Boundary terms in a cluster bound for the site-dependent Hubbard model on the ladder with decorated rungs at n = 7/4

Spin-½ electrons move on an infinite one-dimensional lattice with sites A, B, C, D, E and F in each cell. Each cell's bonds, with the far end's cell offset in brackets, are of three types:
  α (legs): A–D, C–F, D–A(1), F–C(1)
  β (rungs): A–B, B–C
  γ (rungs): D–E, E–F
Coordination numbers are 3 for A, C, D and F, and 2 for B and E.

  H = −Σ_bonds t T_ij + Σ_sites U d_i,

with T_ij = Σ_σ (c†_iσ c_jσ + h.c.), n_i = n_i↑ + n_i↓ and d_i = n_i↑ n_i↓. Here t = 1; U = −4 on A, C and E; U = 2 on B, D and F. There are n = 7/4 electrons per site, or 21/2 per cell, and e is the ground-state energy per site.

Take the cluster A0 D0 E0 A1 B1 D1, with sites numbered 1 to 6 in that order. Sites are named by position, so B1 is site B of cell 1. Which equalities between the means of equivalent operators raise its lower bound on e most, starting from equal weights?

Bounds are rounded outwards (lower ones down, upper ones up). Gaps and percentages come from the printed numbers.

Averaging a ground state over the lattice's symmetries keeps its energy and gives equivalent terms equal means. The equivalent sites are A ~ C and D ~ F. So if a cluster operator h has the same total coefficient, for each type of term, as one cell of H − μ Σ n_i, then 6e − 10.5μ = ⟨h⟩, which is at least the lowest level λ of h over all sectors of particle number and Sᶻ. Each bound has its own best μ, and a cluster's means refer to a mixture of the lowest states of h with the right density. The cluster has the bonds α 12 24 46, β 45, γ 23. Equal weights give
  h = −(4/3)(T_12 + T_24 + T_46) − 2(T_23 + T_45) − 4(d_1 + d_3 + d_4) + 2(d_2 + d_5 + d_6) − μ[(n_1 + n_2 + n_3 + n_4 + n_5 + n_6)],
and e ≥ −1.8157 at μ ≈ 3.07. The largest sector has 400 states. Some of the means that should agree are (uncertified)
  d_1 0.978, d_4 0.833;
  d_2 0.384, d_6 0.796;
  T_12 0.236, T_24 0.646, T_46 0.379;
  n_1 1.978, n_4 1.820;
  n_2 1.356, n_6 1.793.

Upper bounds come from trial states. Uncorrelated sites, filled at random so as to minimize just the on-site terms, have energy −1.5. A Hartree–Fock state (local spins up to 0.24, hardly any net spin) gives e ≤ −1.6748. Matrix-product states of bond dimension 16, 40 and 100 give e ≤ −1.6903, −1.6935 and −1.6942. A gap is the distance from a lower bound to −1.6942, relative to the energy −1.5 + 1.6942 = 0.1942 gained over the uncorrelated sites.

If operators O₁ and O₂ are equivalent in the lattice, a multiple of O₁ − O₂ may be added to h, and the best one forces ⟨O₁⟩ = ⟨O₂⟩. We write R_kij = c†_k↑ c†_k↓ (c_i↓ c_j↑ + c_j↓ c_i↑) + h.c. For the five types of operator whose means disagree most, among simple ones on up to three orbitals, imposing just the most violated relation gives
  n_4 n_5 n_6 − n_2 n_4 n_5, with mean 1.406: e ≥ −1.8018;
  n_4 n_6 − n_2 n_4, with mean 0.837: e ≥ −1.8006;
  n_1 T_24 − n_4 T_12, with mean 0.833: e ≥ −1.7867;
  n_3 T_24 − n_3 T_12, with mean 0.811: e ≥ −1.7882;
  n_2 T_56 − n_6 T_25, with mean 0.792: e ≥ −1.8027.
Each step below makes such trials and keeps the best, reoptimizing all coefficients. An arrow is a translation, and ~ another symmetry.
step | O₁ | O₂ | their sites | ⟨O₁⟩, ⟨O₂⟩ before | both after | lower bound | its rise as a share of the starting gap
1 | n_1 T_24 | n_4 T_12 | A0 D0 A1 ~ A1 A0 D0 | 1.287, 0.454 | 0.863 | −1.7867 | 24%
2 | n_4 n_6 | n_2 n_4 | A1 D1 ~ D0 A1 | 3.486, 2.306 | 2.862 | −1.7579 | 24%
3 | d_4 T_25 | d_4 T_56 | A1 D0 B1 ~ A1 B1 D1 | −0.520, −0.773 | −0.652 | −1.7542 | 3.0%
4 | n_1 n_3 | n_3 n_4 | A0 E0 ~ E0 A1 | 3.787, 3.742 | 3.754 | −1.7471 | 5.8%
5 | R_256 | R_625 | D0 B1 D1 ~ D1 D0 B1 | 0.100, 0.071 | 0.088 | −1.7466 | 0.4%
6 | n_2 n_3 n_4 | n_1 n_2 n_3 | D0 E0 A1 ~ A0 D0 E0 | 5.572, 5.553 | 5.574 | −1.7451 | 1.2%
7 | n_2 T_45 | n_6 T_45 | D0 A1 B1 ~ D1 A1 B1 | 0.547, 0.541 | 0.548 | −1.7450 | 0.1%
8 | R_234 | R_213 | D0 E0 A1 ~ D0 A0 E0 | 0.014, 0.009 | 0.011 | −1.7448 | 0.2%
9 | R_412 | R_124 | A1 A0 D0 ~ A0 D0 A1 | −0.018, −0.022 | −0.018 | −1.7445 | 0.2%

Steps 1, 2, 3, 4, 5, 6, 7, 8 and 9 bring in operators that h did not contain. Rounded to three decimals, the final certificate, at μ = 2.812, adds to h
  −0.201(n_1 T_24 − n_4 T_12) + 0.366(n_4 n_6 − n_2 n_4) + 0.288(d_4 T_25 − d_4 T_56) + 2.94(n_1 n_3 − n_3 n_4) + 0.372(R_256 − R_625) + 0.388(n_2 n_3 n_4 − n_1 n_2 n_3) + 0.333(n_2 T_45 − n_6 T_45) + 0.674(R_234 − R_213) + 0.572(R_412 − R_124).
With 0, 1, 2, … electrons the lowest levels are about 0.00, −5.97, −12.96, −21.08, −33.21, −35.76, −37.89, −39.58, −39.977, −39.993, −39.993, −39.992, −39.74. The proved minimum gives e ≥ [−39.9933 + 2.812 × 10.5]/6 ≥ −1.7446. A separate certificate, not shown, has less rounded coefficients, and its own minimum over all particle numbers gives −1.7445.

Optimizing the weights of H's terms imposes 6 relations and gives −1.7445. Whole families, with S_i the spin at i, P_ij = c†_i↑ c†_i↓ c_j↓ c_j↑ + h.c., X_ij = Σ_σ (c†_iσ c_jσ + h.c.) n_i,−σ, Y_ij = Σ_σ (c†_iσ c_jσ + h.c.)(n_i,−σ − n_j,−σ)² and S_ij = ½ c†_i σ c_j + h.c. (σ being the Pauli matrices), add to that:
family | more relations | lower bound | share of that gap closed
+ n_k T_ij | 10 | −1.7443 | 0.4%
+ d_k T_ij | 10 | −1.7443 | 0.4%
+ X_ij | 10 | −1.7444 | 0.2%
+ the families on up to two orbitals together | 42 | −1.7443 | 0.4%
+ the families on up to three orbitals together | 104 | −1.7443 | 0.4%
The single families' largest mismatches at the optimized weights are n_4 T_25 −1.416 against n_4 T_56 −1.433; d_4 T_25 −0.695 against d_4 T_56 −0.703; X_25 −0.625 against X_65 −0.636.
The families n_i n_j, S_i·S_j, Y_ij, n_i d_j, d_i d_j, S_k·S_ij, R_kij, n_k S_i·S_j, d_k S_i·S_j, T_ij, n_k n_i n_j and P_ij, with 74 relations in all, gain next to nothing alone and have no row. The last row took 0.7 s from a warm start, and the nine chosen relations reach 99.7% of its gain over their starting point.

The gap 0.0501 of the best bound splits among the terms of H by the difference of their uncertified means:
term | coefficient per site | mean in the bound | in the best trial state | part of the gap
d_i on A and C | −4/3 | 0.9217 | 0.9379 | −0.022
d_i on B | 1/3 | 0.6944 | 0.6428 | −0.017
d_i on D and F | 2/3 | 0.5205 | 0.5241 | 0.002
d_i on E | −2/3 | 0.9593 | 0.9611 | −0.001
T_ij on α bonds | −2/3 | 0.3843 | 0.2776 | 0.071
T_ij on β bonds | −1/3 | 0.3106 | 0.2836 | 0.009
T_ij on γ bonds | −1/3 | 0.2837 | 0.2612 | 0.008

Result: −1.7443 ≤ e ≤ −1.6942, a gap of 26%. The lower bound comes from adding the family n_k T_ij, by a separate certificate that is not shown. The best mean-field energy found, −1.6748, is too high by 0.0194 to 0.0695.